Classical Heisenberg spins on the hexagonal lattice of chains, with J₁, J₂, J₃ and J₄

The infinite hexagonal lattice of chains consists of the integer points (x, y, z), with metric R² = 3x² + 3xy + 3y² + 2z². Each site has a classical unit vector S in three dimensions, and H = Σ J Sᵢ·Sⱼ, counting each pair once, with couplings labelled by symmetry class.

class | R² | example | pairs per site
1 | 2 | (0,0,0) to (0,0,1) | 1
2 | 3 | (0,0,0) to (1,0,0) | 3
3 | 5 | (0,0,0) to (1,0,1) | 6
4 | 8 | (0,0,0) to (0,0,2) | 1

Bound the ground-state energy per site, E₀, for (J₁, J₂, J₃, J₄) = (−4, −1, 3, 3), (8, 1, −1, −1), (4, 2, 1, 1) and (−5, 4, 2, −2).

Upper bounds given as decimals are rounded up. Gaps come from the printed bounds.

The Luttinger–Tisza method relaxes |S| = 1 on every site to ⟨|S|²⟩ = 1 on average. The energy is then a quadratic form in Fourier modes, so E₀ ≥ min λ(k), where λ is Λ = ½ Σ J e^(ik·r), summed over the separations r. Here k·r = ux + vy + wz.
Λ = J₁ cos w + J₂(cos u + cos(u−v) + cos v) + 2J₃(cos u cos w + cos u cos v cos w + sin u sin v cos w + cos v cos w) + J₄ cos 2w

Symmetric points of the zone give:
k₁ = (0°, 0°, 0°): J₁ + 3J₂ + 6J₃ + J₄
k₂ = (180°, 0°, 0°): J₁ − J₂ − 2J₃ + J₄
k₃ = (0°, 0°, 180°): 3J₂ + J₄ − J₁ − 6J₃
k₄ = (120°, −120°, 0°): (2J₁ − 3J₂ − 6J₃ + 2J₄)/2
k₅ = (180°, 0°, 180°): 2J₃ + J₄ − J₁ − J₂
k₆ = (−120°, 120°, 180°): (6J₃ + 2J₄ − 2J₁ − 3J₂)/2

For (−4, −1, 3, 3), in terms of each class's mean C = ⟨Sᵢ·Sⱼ⟩, the energy per site is E = −4C₁ − 3C₂ + 18C₃ + 3C₄ ≥ −28. A squared sum of the spins a, b, c, … of a cluster is never negative, and averaging it over the cluster's symmetry images constrains these means. Brackets give the classes of its pairs.
On the rectangle a (0,0,0), b (1,0,0), c (0,0,1), d (1,0,1) [ac, bd in class 1; ab, cd in 2; ad, bc in 3], ⟨|a − b − c + d|²⟩ = 4 − 4C₁ − 4C₂ + 4C₃, so L₁ = 1 − C₁ − C₂ + C₃ ≥ 0.
On the tetrahedron a (0,0,−1), b (1,0,0), c (0,1,0), d (0,0,1) [bc in 2; ab, ac, bd, cd in 3; ad in 4], ⟨|a + b + c + d|²⟩ = 4 + 2C₂ + 8C₃ + 2C₄, so L₂ = 2 + C₂ + 4C₃ + C₄ ≥ 0. So E + 14 = 6L₁ + 3L₂ + 2(1 + C₁) ≥ 0.
In floating point, λ = 14, −6, −14, −17/2, 14, 35/2 at the symmetric points. The least found is −14, at k₃.
Collinear spins at azimuth k·r on the site at r, with k = (0°, 0°, 180°), all at polar angle 90° (as whenever none is given), have C = (−1, 1, −1, 1) and E = −14. So E₀ = −14. Relative to the size of the upper bound, the gaps were 100% (bonds) and 0 (squares). The lower bound used only ⟨|S|²⟩ = 1, so it holds for every mode. The uniform mode has eigenvalue 14, so at magnetization M, E ≥ −14 + 28M², and a field h ≥ 56, which adds −hM, saturates the spins.

For (8, 1, −1, −1), E = 8C₁ + 3C₂ − 6C₃ − C₄ ≥ −18.
On (0,0,0), (0,1,0), (1,0,1) [ab in 2; ac, bc in 3], L₃ = ⟨|a + b − c|²⟩ = 3 + 2C₂ − 4C₃ ≥ 0. So E + 27/2 = (3/2)L₃ + 8(1 + C₁) + (1 − C₄) ≥ 0.
Here λ = 4, 8, 0, 17/2, −12, −27/2 at the symmetric points. The least found is −27/2, at k₆.
Coplanar spins with k = (−120°, 120°, 180°) have C = (−1, −1/2, 1/2, 1) and E = −27/2. So E₀ = −27/2. The gaps were 33% (bonds) and 0 (squares).

For (4, 2, 1, 1), E = 4C₁ + 6C₂ + 6C₃ + C₄ ≥ −17.
On (0,0,0), (0,0,1), (0,0,2) [ab, bc in 1; ac in 4], L₄ = ⟨|2a + b + 2c|²⟩ = 9 + 8C₁ + 8C₄ ≥ 0.
On a (0,0,0), b (1,0,0), c (0,1,0), d (0,0,1), e (1,0,1), f (0,1,1) [ad, be, cf in 1; ab, ac, bc, de, df, ef in 2; ae, af, bd, bf, cd, ce in 3], ⟨|a + b + c + d + e + f|²⟩ = 6 + 6C₁ + 12C₂ + 12C₃, so L₅ = 1 + C₁ + 2C₂ + 2C₃ ≥ 0. So E + 33/8 = (1/8)L₄ + 3L₅ ≥ 0.
Here λ = 17, 1, −3, −1, −3, −3 at the symmetric points. The least found is −33/8, at k = (−120°, 120°, 104.5°).
Coplanar spins with k = (−120°, 120°, 104.5°) have C = (−0.2503800, −1/2, 0.1251900, −0.8746197) and E ≤ −4.1249. So −33/8 ≤ E₀ ≤ −4.1249. The gaps were 312% (bonds) and 0.0024% (squares, at the level of rounding).

For (−5, 4, 2, −2), E = −5C₁ + 12C₂ + 12C₃ − 2C₄ ≥ −31. Better, E + 19 = 6L₅ + 11(1 − C₁) + 2(1 − C₄) ≥ 0.
Here λ = 17, −15, 3, −19, 3, 3 at the symmetric points. The least found is −19, at k₄.
Coplanar spins with k = (120°, −120°, 0°) have C = (1, −1/2, −1/2, 1) and E = −19. So E₀ = −19. The gaps were 63% (bonds) and 0 (squares).